Twelve impenetrable particles of unequal masses

Point particles of masses 2, 3, 6, 2, 4, 2, 3, 4, 2, 6, 4 and 4 keep that order in a hard box of length 1. H = −Σ(1/mᵢ)∂ᵢ², and ψ vanishes at every contact, so this is a billiard in a 12-simplex. Bound its ground energy E, in units of π².

Bounds are rounded outwards (lower ones down, upper ones up). Percentages come from the printed bounds.

Equal masses m are free fermions with E = 650/m, and adding mass lowers E, so 325/3 ≤ E ≤ 325.

Let s₀, …, s₁₂ be the gaps. Their product φ is positive, and its local energy Hφ/φ, whose minimum is a lower bound (Barta), is 1/(s₀s₁) + 2/(3s₁s₂) + 1/(3s₂s₃) + 1/(s₃s₄) + 1/(2s₄s₅) + 1/(s₅s₆) + 2/(3s₆s₇) + 1/(2s₇s₈) + 1/(s₈s₉) + 1/(3s₉s₁₀) + 1/(2s₁₀s₁₁) + 1/(2s₁₁s₁₂). Apply AM–GM with the weights (8, 5, 3, 7, 4, 7, 5, 4, 7, 3, 5, 6)/64. The resulting monomial is least at s = (8, 13, 8, 10, 11, 11, 12, 9, 11, 10, 8, 11, 6)/128, so π²E ≥ 8×64³/(6⁶·8²⁴·9⁹·10²⁰·11⁴⁴·12¹²·13¹³·14²¹·15¹⁰·16¹⁶·18⁶·20⁵·24⁶)^(1/64), or E ≥ 130.2.

Dropping the kinetic energy of every (k + 1)-th particle turns it into a wall that may stand anywhere. A block between walls costs e/length², and by Hölder the blocks together cost at least (Σ∛e)³. Unequal blocks are triangles and tetrahedra, certified by finite elements. Their e and all cube roots are rounded down.

k | frozen particles | blocks' masses and e | cost
1 | 1, 3, 5, 7, 9, 11 | (3) 1/3; (2) 1/2; (2) 1/2; (4) 1/4; (6) 1/6; (4) 1/4 | (0.693 + 0.793 + 0.793 + 0.629 + 0.550 + 0.629)³ ≥ 68.26
1 | 2, 4, 6, 8, 10, 12 | (2) 1/2; (6) 1/6; (4) 1/4; (3) 1/3; (2) 1/2; (4) 1/4 | (0.793 + 0.550 + 0.629 + 0.693 + 0.793 + 0.629)³ ≥ 68.26
2 | 1, 4, 7, 10 | (3, 6) 1.214; (4, 2) 1.821; (4, 2) 1.821; (4, 4) 5/4 | (1.066 + 1.221 + 1.221 + 1.077)³ ≥ 96.38
2 | 2, 5, 8, 11 | (2) 1/2; (6, 2) 1.555; (2, 3) 2.062; (2, 6) 1.555; (4) 1/4 | (0.793 + 1.158 + 1.272 + 1.158 + 0.629)³ ≥ 125.7
2 | 3, 6, 9, 12 | (2, 3) 2.062; (2, 4) 1.821; (3, 4) 1.450; (6, 4) 1.031 | (1.272 + 1.221 + 1.131 + 1.010)³ ≥ 99.51
3 | 1, 5, 9 | (3, 6, 2) 4.622; (2, 3, 4) 4.953; (6, 4, 4) 3.062 | (1.665 + 1.704 + 1.452)³ ≥ 112.0
3 | 2, 6, 10 | (2) 1/2; (6, 2, 4) 3.962; (3, 4, 2) 5.043; (4, 4) 5/4 | (0.793 + 1.582 + 1.714 + 1.077)³ ≥ 137.8
3 | 3, 7, 11 | (2, 3) 2.062; (2, 4, 2) 5.861; (4, 2, 6) 3.962; (4) 1/4 | (1.272 + 1.802 + 1.582 + 0.629)³ ≥ 147.6
3 | 4, 8, 12 | (2, 3, 6) 4.415; (4, 2, 3) 4.873; (2, 6, 4) 4.173 | (1.640 + 1.695 + 1.609)³ ≥ 120.8

Each particle moves in k of its k + 1 rows, so E ≥ 68.26 + 68.26 ≥ 136.5, E ≥ (96.38 + 125.7 + 99.51)/2 ≥ 160.7 and E ≥ (112.0 + 137.8 + 147.6 + 120.8)/3 ≥ 172.7. From above, try Πsᵃ, with a power a for each gap.

gap | adjacent Σ1/m | a | Σ(1/m)/(2a − 1) | mean s
s₀ | 1/2 | 5/4 | 1/3 | 3.5/49 = 0.071
s₁ | 1/2 + 1/3 = 5/6 | 3/2 | 5/12 | 4/49 = 0.082
s₂ | 1/3 + 1/6 = 1/2 | 5/4 | 1/3 | 3.5/49 = 0.071
s₃ | 1/6 + 1/2 = 2/3 | 3/2 | 1/3 | 4/49 = 0.082
s₄ | 1/2 + 1/4 = 3/4 | 3/2 | 3/8 | 4/49 = 0.082
s₅ | 1/4 + 1/2 = 3/4 | 3/2 | 3/8 | 4/49 = 0.082
s₆ | 1/2 + 1/3 = 5/6 | 3/2 | 5/12 | 4/49 = 0.082
s₇ | 1/3 + 1/4 = 7/12 | 3/2 | 7/24 | 4/49 = 0.082
s₈ | 1/4 + 1/2 = 3/4 | 3/2 | 3/8 | 4/49 = 0.082
s₉ | 1/2 + 1/6 = 2/3 | 3/2 | 1/3 | 4/49 = 0.082
s₁₀ | 1/6 + 1/4 = 5/12 | 5/4 | 5/18 | 3.5/49 = 0.071
s₁₁ | 1/4 + 1/4 = 1/2 | 5/4 | 1/3 | 3.5/49 = 0.071
s₁₂ | 1/4 | 1 | 1/4 | 3/49 = 0.061

With Σ(2a + 1) = 49 and the fourth column's sum, Dirichlet's integral gives π²E ≤ 48×47×(40/9)/4. A polynomial factor improves on it:

degree | terms | E ≤ | excess over 172.7 | time
0 | 1 | 254.0 | 47% | 10 ms
1 | 13 | 252.9 | 46% | 10 ms
2 | 91 | 232.3 | 35% | 30 ms
3 | 455 | 227.7 | 32% | 0.6 s

So 172.7 ≤ E ≤ 227.7, where the lower bound is that of k = 3. The last trial state has the mean gaps (0.072, 0.085, 0.073, 0.080, 0.083, 0.083, 0.086, 0.077, 0.083, 0.080, 0.068, 0.072, 0.058).